Blume–Capel model on the lattice of A15 chains, with J₁, J₂, J₃, h and D

The infinite lattice of A15 chains has sites (0,2,−1), (2,−1,0), (2,1,0), (0,2,1), (−1,0,2), (1,0,2), repeated with periods (4,0,0), (0,4,0) and (0,0,4), with metric R² = x² + y² + z². Each site has a spin S = 0 or ±1, and H = Σ J SᵢSⱼ + Σ D Sᵢ² − Σ h Sᵢ, counting each pair once, with couplings labelled by symmetry class.

class | R² | example | pairs per site
1 | 4 | (2,−1,0) to (2,1,0) | 1
2 | 6 | (2,1,0) to (0,2,1) | 4
3 | 14 | (−2,1,0) to (1,0,2) | 8

Bound the ground-state energy per site, E₀, for (J₁, J₂, J₃, h, D) = (4, 2, −1, 4, 2), (4, 2, −1, 6, 1) and (6, −1, 1, 11, 8).

With spatial averages M = ⟨S⟩, Q = ⟨S²⟩ and C = ⟨SᵢSⱼ⟩, the energy per site is E = J₁C₁ + 4J₂C₂ + 8J₃C₃ − hM + DQ. An inequality that holds in every state of a small cluster can be averaged over all the cluster's symmetry images. That makes it a linear constraint on these moments in any configuration, periodic or not. Below, a, b, c, … are the values on a cluster's sites, in order, and brackets give the classes of their pairs. Each step adds a constraint that the last optimum violates, and minimizes E again. The steps were picked from a wider search, with the final certificate known.

For (4, 2, −1, 4, 2), E = −4M + 2Q + 4C₁ + 8C₂ − 8C₃. Term by term, E ≥ −24 at the moments (M, Q, C₁, C₂, C₃) = (1, 0, −1, −1, 1).
On the site a (2,1,0), the integer N = a has ⟨N⟩ = M and ⟨N²⟩ = Q, so N(N−1) ≥ 0 gives L₁ = −M + Q ≥ 0. It was −1 at the last optimum; now linear programming gives E ≥ −22 at (1, 1, −1, −1, 1).
On (2,−1,0), (2,1,0) [in class 1], (a+b)(a+b−1) ≥ 0 gives L₂ = −M + Q + C₁ ≥ 0. It was −1; now E ≥ −18 at (1, 1, 0, −1, 1).
On the triangle a (−2,−1,0), b (0,2,1), c (1,0,2) [bc in class 2; ab, ac in 3], −ab − ac + bc ≥ −1 in all 3³ states, so L₃ = 1 + C₂ − 2C₃ ≥ 0. It was −2; now E ≥ −10 at (1, 1, 0, −1, 0).
On the tetrahedron a (2,−1,0), b (2,1,0), c (1,0,2), d (3,0,2) [ab, cd in 1; ac, ad, bc, bd in 2], N = a+b+c+d has ⟨N⟩ = 4M and ⟨N²⟩ = 4Q + 4C₁ + 8C₂, so N(N−1) ≥ 0 gives L₄ = −M + Q + C₁ + 2C₂ ≥ 0. It was −2; now E ≥ −6 at (1, 1, 0, 0, 1/2).
On the tetrahedron a (2,−1,0), b (2,1,0), c (1,0,2), d (3,0,2), add these lines, whose means follow the arrows:
  −(a + b + c + d) → −4M
  ab + cd → 2C₁
  ac + ad + bc + bd → 4C₂
Over 3⁴ states the least sum is −2, so L₅ = 1 − 2M + C₁ + 2C₂ ≥ 0. It was −1, but (0, 1, −1, 0, 1/2) still reaches −6.
On a (1,0,−2), b (0,2,−1), c (−2,−1,0), d (−2,1,0), e (0,2,1), f (1,0,2), add:
  2c² → 2Q
  2cd + be → 3C₁
  ab + ef → 2C₂
  −(ad + df) − 2(ac + bc + ce + cf) → −10C₃
Over 3⁶ states the least sum is −3, so L₆ = 3 + 2Q + 3C₁ + 2C₂ − 10C₃ ≥ 0. It was −3; now E ≥ −14/3 at (0, 1, −1/3, −1/3, 1/3).
The certificate is E + 14/3 = (16/9)L₃ + (4/3)L₄ + (4/3)L₅ + (4/9)L₆ + (2/9)(1 − Q), in which no term is negative. From above, a search of periodic cells suggests S = −1 at (3,0,−2), (0,2,−1), (2,−1,0), (0,2,1), (3,0,2), (2,1,4); otherwise S = +1, with periods (4,0,0), (0,4,4), (0,4,−4) (12-site cell). Per cell SᵢSⱼ sums to −4 over 12, −16 over 48 and 32 over 96 pairs, which matches the optimum, so E₀ = −14/3.
Relative to the ordering energy (a uniformly random configuration’s energy minus this one’s), 4/3 + 14/3 = 6, the gap went 322%, 289%, 222%, 89%, 22%, 22%, 0, and dropping one constraint reopens it to 36% (L₃), 33% (L₄), 22% (L₅) or 22% (L₆). For general couplings the multipliers are (20J₂ − 10J₁ − 16J₃)/9 on L₃, (2J₁ + 8J₂ + 8J₃ − 3h)/3 on L₄, (3h − J₁ − 4J₂ − 4J₃)/3 on L₅, (2J₁ − 4J₂ − 4J₃)/9 on L₆ and (10J₁ + 16J₂ + 16J₃ − 9h − 9D)/9 on (1 − Q). Varying h alone, the proof holds for 8/3 ≤ h ≤ 38/9.

For (4, 2, −1, 6, 1), E = −6M + Q + 4C₁ + 8C₂ − 8C₃. With L₁ to L₆, E ≥ −19/3 at (1, 1, 1/3, 1/3, 2/3).
On (2,1,0), (0,2,1) [in class 2], −a − b + ab ≥ −1 in all 3² states, so L₇ = 1 − 2M + C₂ ≥ 0. It was −2/3; now E ≥ −6 at (1/2, 1, 0, 0, 1/2).
The certificate is E + 6 = (3/2)L₃ + (5/2)L₅ + (1/2)L₆ + (1/2)L₇. Take S = −1 at (−1,0,−2), (2,−1,0), (0,2,1), (5,0,2), (0,−2,3), (2,1,4); otherwise S = +1, with periods (4,4,4), (4,−4,4), (−4,4,4) (24-site cell). Per cell SᵢSⱼ sums to 0 over 24, 0 over 96 and 96 over 192 pairs, which matches the optimum, so E₀ = −6.
Relative to the ordering energy, 2/3 + 6 = 20/3, the gap went 5.0%, 0, and dropping one constraint reopens it to 27% (L₃), 15% (L₅), 15% (L₆) or 5.0% (L₇). For general couplings the multipliers are (40J₂ − 10J₁ − 8J₃ − 5h)/12 on L₃, (2J₁ + 8J₂ + 8J₃ − h)/4 on L₅, (2J₁ − 8J₂ − 8J₃ + h)/12 on L₆, (3h − 2J₁ − 8J₂ − 8J₃)/4 on L₇ and (2J₁ − 8J₂ − 8J₃ + h − 6D)/6 on (1 − Q). Varying h alone, the proof holds for 6 ≤ h ≤ 48/5.

For (6, −1, 1, 11, 8), E = −11M + 8Q + 6C₁ − 4C₂ + 8C₃. With L₁ to L₇, E ≥ −15 at (1, 1, 0, 1, −1).
On (−2,1,0), (1,0,2) [in class 3], (a+b)(a+b−1) ≥ 0 gives L₈ = −M + Q + C₃ ≥ 0. It was −1; now E ≥ −10 at (0, 1, −1, 1, −1).
On the sites of L₄, N = c+d−a−b has ⟨N⟩ = 0 and ⟨N²⟩ = 4Q + 4C₁ − 8C₂, so N(N−1) ≥ 0 gives L₉ = Q + C₁ − 2C₂ ≥ 0. It was −2; now E ≥ −6 at (0, 1, −1, 0, −1).
On the tetrahedron a (−1,0,−2), b (2,−1,0), c (2,1,0), d (0,2,1) [bc in 1; cd in 2; ab, ac, ad, bd in 3], N = a+b+c+d has ⟨N⟩ = 4M and ⟨N²⟩ = 4Q + 2C₁ + 2C₂ + 8C₃, so (N−1)(N−2) ≥ 0 gives L₁₀ = 1 − 6M + 2Q + C₁ + C₂ + 4C₃ ≥ 0. It was −2; now E ≥ −46/17 at (−8/17, 9/17, −13/17, −2/17, −1).
On a (−1,0,−2), b (1,0,−2), c (0,2,−1), d (−2,−1,0), e (2,−1,0), f (−2,1,0), g (2,1,0), k (0,2,1), l (−1,0,2), m (1,0,2), add:
  −5(a + b + l + m) − 6(c + d + e + f + g + k) → −56M
  2(a² + b² + c² + d² + e² + f² + g² + k² + l² + m²) → 20Q
  4(df + eg) + 3(ab + lm) + 2ck → 16C₁
  2(cf + cg + fk + gk) + ad + af + be + bg + dl + em + fl + gm → 16C₂
  2(ae + ag + ak + bd + bf + bk + cd + ce + cl + cm + dk + dm + ek + el + fm + gl) → 32C₃
Over 3¹⁰ states the least sum is −8, so L₁₁ = 2 − 14M + 5Q + 4C₁ + 4C₂ + 8C₃ ≥ 0. It was −5/17; now E ≥ −53/21 at (−3/7, 4/7, −2/3, −1/21, −1).
On a cluster of 8 sites, optimized weights (not listed), checked on all 3⁸ states, give L₁₂ = 3 − 29M + 19Q + 12C₁ − 4C₂ + 24C₃ ≥ 0. It was −116/21; now E ≥ −4/3 at (1/3, 1/3, 0, 1/6, 1/24).
The certificate is E + 4/3 = (1/9)L₂ + (19/9)L₉ + (2/9)L₁₀ + (2/9)L₁₁ + (2/9)L₁₂. Take S = +1 at (3,0,−2), (2,1,0), (−2,3,0), (0,2,1), (1,0,2), (0,−2,3); otherwise S = 0, with periods (4,4,4), (4,−4,4), (−4,4,4) (24-site cell). Per cell SᵢSⱼ sums to 0 over 24, 12 over 96 and 0 over 192 pairs, and the moments are (1/4, 1/4, 0, 1/8, 0), so −4/3 ≤ E₀ ≤ −5/4. The gap, (2/9)·(1/8) + (2/9)·(1/4) = 1/12, comes from L₁₀ = 1/8 and L₁₁ = 1/4. The search did not close it.
Relative to the ordering energy, 16/3 + 5/4 = 79/12, the gap went 209%, 133%, 72%, 22%, 19%, 1.3%, and dropping one constraint widens it to 47% (L₉), 3.4% (L₁₀), 3.8% (L₁₁) or 19% (L₁₂). Dropping just L₂ costs nothing. The simpler choice of S = +1 where 3x + 2y − 2z ≡ 0, 1, 3, 5, 6 mod 12; otherwise S = 0 (18-site cell) has moments (7/18, 7/18, 0, 1/6, 1/9), so the certificate's nonzero terms are L₉ = 1/18, L₁₀ = 1/18, L₁₁ = 1/18 and L₁₂ = 10/9, and it lies (19/9)·(1/18) + (2/9)·(1/18) + (2/9)·(1/18) + (2/9)·(10/9) = 7/18 above the lower bound.

The searches whose results were kept took 2 s.